The order of the levels of a spiked oscillator

In the continuum in three dimensions, H = −∇² + V(r) (ħ = 1, mass ½), with V(r) = r² + 100/r⁴. A level's label starts with its number of radial nodes plus one. In what order do the lowest levels come, and how short a proof does each step have?

Bounds are rounded outwards (lower ones down, upper ones up), and each staircase's heights away from the curve that it bounds, sometimes with an extra margin. Gaps between levels come from the printed numbers.

At a fixed energy ε, the reduced radial function obeys w″ = Qw, with Q = ℓ(ℓ + 1)/r² + (V − ε). By Sturm's theorem its zeros count the sector's levels below ε, and raising Q can only remove zeros. So a staircase above Q can prove that one level is below ε, and a staircase below Q that the next is above. The table lists consecutive levels from a validated integration, with the running number of states, not counting spin. It then gives the uncertified kinetic energy, the gap to the next level, between the middles of their intervals and relative to the lower one's kinetic energy, a separating ε, and the fewest steps found for the two staircases, with at most 60 each and round radii.

level | E between | states | ⟨T⟩ | gap | ε | steps
1s | 11.265 and 11.266 | 1 | 1.27 | 25% | – | none found
1p | 11.581 and 11.582 | 4 | 1.57 | 39% | 11.9 | 23 + 17
1d | 12.199 and 12.200 | 9 | 2.15 | 41% | 12.6 | 19 + 9
1f | 13.090 and 13.091 | 16 | 2.95 | 38% | 13.7 | 13 + 8
1g | 14.219 and 14.220 | 25 | 3.92 | 34% | 14.9 | 12 + 6
1h | 15.543 and 15.544 | 36 | 5.00 | 8.1% | – | none found
2s | 15.947 and 15.948 | 37 | 3.52 | 8.2% | – | none found
2p | 16.235 and 16.236 | 40 | 3.79 | 15% | – | none found
2d | 16.801 and 16.802 | 45 | 4.31 | – | – | –

Two of these pairs of staircases are written out below. On a step of height ±k², let a be k times its length. Then y = w′/w becomes k(y + k tanh a)/(k + y tanh a) for +k², and k(y − k tan a)/(k + y tan a) for −k². w starts at zero, and the last step adds a zero if it's entered with y < −k. A wall is an infinitely high step, which starts w at zero or ends the count. Each row gives the radius where a step ends, its height (proved in interval arithmetic), a, the new y and the zeros so far. The proof itself uses unrounded a and y.

For 1d < 12.6, Q = 100/r⁴ + 6/r² − 12.6 + r², and a staircase above Q must give at least one zero:
r | height | a | y | zeros
1.25 | wall | – | ∞ | 0
1.5 | 33.77 | 1.453 | 6.484 | 0
1.65 | 12.07 | 0.5211 | 4.303 | 0
1.8 | 5.82 | 0.3619 | 3.175 | 0
1.9 | 2.02 | 0.1421 | 2.566 | 0
2 | 0.35 | 0.05916 | 2.071 | 0
2.1 | −0.84 | 0.09165 | 1.645 | 0
2.2 | −1.68 | 0.1296 | 1.266 | 0
2.3 | −2.25 | 0.1500 | 0.9221 | 0
2.7 | −2.6 | 0.6450 | −0.2035 | 0
2.85 | −2.22 | 0.2235 | −0.5595 | 0
2.95 | −1.88 | 0.1371 | −0.7933 | 0
3.1 | −1.28 | 0.1697 | −1.122 | 0
3.2 | −0.82 | 0.09055 | −1.357 | 0
3.4 | 0.23 | 0.09592 | −1.797 | 0
3.6 | 1.42 | 0.2383 | −2.346 | 0
3.9 | 3.44 | 0.5564 | −3.907 | 0
4.8 | 10.89 | 2.970 | 3.513 | 1
∞ | wall | – | – | 1

For 1f > 12.6, Q = 100/r⁴ + 12/r² − 12.6 + r², and a staircase below Q must give no zeros:
r | height | a | y | zeros
1.65 | 8.02 | 4.673 | 2.832 | 0
1.9 | 2 | 0.3536 | 1.972 | 0
2.15 | −0.71 | 0.2107 | 1.194 | 0
2.9 | −1.89 | 1.031 | −0.4493 | 0
3.1 | −1.35 | 0.2324 | −0.7973 | 0
3.3 | −0.66 | 0.1625 | −1.109 | 0
3.5 | 0.23 | 0.09592 | −1.365 | 0
3.8 | 1.29 | 0.3407 | −1.638 | 0
∞ | 3.15 | – | k ≈ 1.775 | 0

For 1f < 13.7, Q = 100/r⁴ + 12/r² − 13.7 + r², and a staircase above Q must give at least one zero:
r | height | a | y | zeros
1.45 | wall | – | ∞ | 0
1.75 | 16.74 | 1.227 | 4.860 | 0
1.95 | 3.95 | 0.3975 | 2.917 | 0
2.15 | 0.18 | 0.08485 | 1.866 | 0
2.35 | −1.8 | 0.2683 | 1.083 | 0
2.8 | −2.7 | 0.7394 | −0.2595 | 0
3 | −2.13 | 0.2919 | −0.7374 | 0
3.2 | −1.33 | 0.2307 | −1.186 | 0
3.4 | −0.35 | 0.1183 | −1.650 | 0
3.6 | 0.79 | 0.1778 | −2.218 | 0
3.9 | 2.74 | 0.4966 | −3.791 | 0
4.8 | 10.05 | 2.853 | 3.416 | 1
∞ | wall | – | – | 1

For 1g > 13.7, Q = 100/r⁴ + 20/r² − 13.7 + r², and a staircase below Q must give no zeros:
r | height | a | y | zeros
1.75 | 6.55 | 4.479 | 2.560 | 0
2 | 1.54 | 0.3102 | 1.810 | 0
2.25 | −0.79 | 0.2222 | 1.102 | 0
3 | −1.81 | 1.009 | −0.4498 | 0
3.2 | −1.25 | 0.2236 | −0.7749 | 0
3.5 | −0.56 | 0.2245 | −1.239 | 0
3.8 | 0.84 | 0.2750 | −1.557 | 0
∞ | 2.6 | – | k ≈ 1.612 | 0